Extinction rate of a population with one-way infection and pair reproduction

Each site of an infinite chain is empty (0) or holds a particle (1). Strings of adjacent sites change as follows:
1 → 0 at rate 1
10 → 11 at rate 0.25
110 → 111 and 011 → 111 at rate 0.75 each
Bound the gap α above the empty state: the supremum of the rates at which the mean particle number decays exponentially from every finite start.

Bounds are rounded outwards (lower ones down, upper ones up). Percentages come from the printed bounds.

Let [w] count the occurrences of a pattern w, with * for any site, and let a prime denote the expected rate of change. Empty sites can be eliminated, as in [10] = [1] − [11]. Then
[1]′ = −0.75[1] + 1.25[11] − 1.5[111]
[11]′ = 0.25[1] − 0.75[11] + 0.25[1*1] − 1.75[111] + 0.75[1*11] + 0.75[11*1] − 1.5[1111]
[1*1]′ = 1.75[11] − 2[1*1] − 1.75[111] + 0.25[1**1] − 0.25[11*1] + 0.75[1**11] − 0.75[1*111] + 0.75[11**1] − 0.75[111*1]
[111]′ = 1.75[11] + 0.25[1*1] − 5[111] + [1*11] + 0.75[11*1] − 1.75[1111] + 1.5[11*11] − 1.5[11111]

Lower bounds. These equations need not close. It is enough to find a combination F, at least a multiple of the particle number, with F′ ≤ −γF in every finite configuration; then α ≥ γ.
- F = [1] has F′ = −0.75[1] + 1.25[11] − 1.5[111]. On the configurations 1, 11, 101, 111, 1001, 1011, 1101, 1111, −F′/F is 0.75, 0.13, 0.75, 0.42, 0.75, 0.33, 0.33, 0.56. In general −F′ − 0.12F = 0.005[1] + 0.625[010] + 0.875[111] ≥ 0, so α ≥ 0.12.
- F = 20[1] + 16[11] + [1*1] − 14[111] = 20[1] + 3[11] + 13[011] + [101] has F′ = −11[1] − 9.75[11] − 1.5[1*1] + 10.25[111] + 0.25[1**1] − 2[1*11] + 1.25[11*1] + 0.5[1111] + 0.75[1**11] − 0.75[1*111] + 0.75[11**1] − 21[11*11] − 0.75[111*1] + 21[11111]. On the configurations 1, 11, 101, 111, 1001, 1011, 1101, 1111, −F′/F is 0.55, 0.57, 0.57, 0.55, 0.54, 0.60, 0.56, 0.55. In general −F′ − 0.52F = 0.04[1] + 0.31[01] + 0.49[011] + 0.48[101] + 0.25[0001] + 3.25[1011] + 0.75[00011] + 0.75[01010] + 0.75[11000] + 18.75[11011] ≥ 0, so α ≥ 0.52.

Upper bounds. Ending the process once its particles span more than 3 sites only speeds the decay. The shapes 1, 11, 101, 111 then have the generator G = [[−1.25,0.25,0,0], [2,−3.75,0,1.75], [2,0,−2.5,0.25], [0,2,1,−4.75]]. The vector f = (14, 19, 20, 15) has −Gf = (12.75, 17, 18.25, 13.25) ≤ 0.913f, so α ≤ 0.913. Widths 2, 4, 6, 9, 12 with f optimized give 1.07, 0.790, 0.647, 0.578, 0.5643 (the last in 4 s).

An F with F′ ≥ −γF likewise gives α ≤ γ. Linear programs over the patterns up to each length, verified in integers, give:
length | α ≥ | α ≤ | seconds
1 | 0.125 | 1.00 | 0.2
2 | 0.125 | 0.825 | 0.2
3 | 0.536 | 0.660 | 0.2
4 | 0.550 | 0.615 | 0.2
5 | 0.5603 | 0.586 | 0.3
6 | 0.5612 | 0.574 | 0.7
8 | 0.5614 | 0.5645 | 11

So 0.5614 ≤ α ≤ 0.5643, a width of 0.51% of the upper bound. Counts of single sites reach 22% of the upper bound.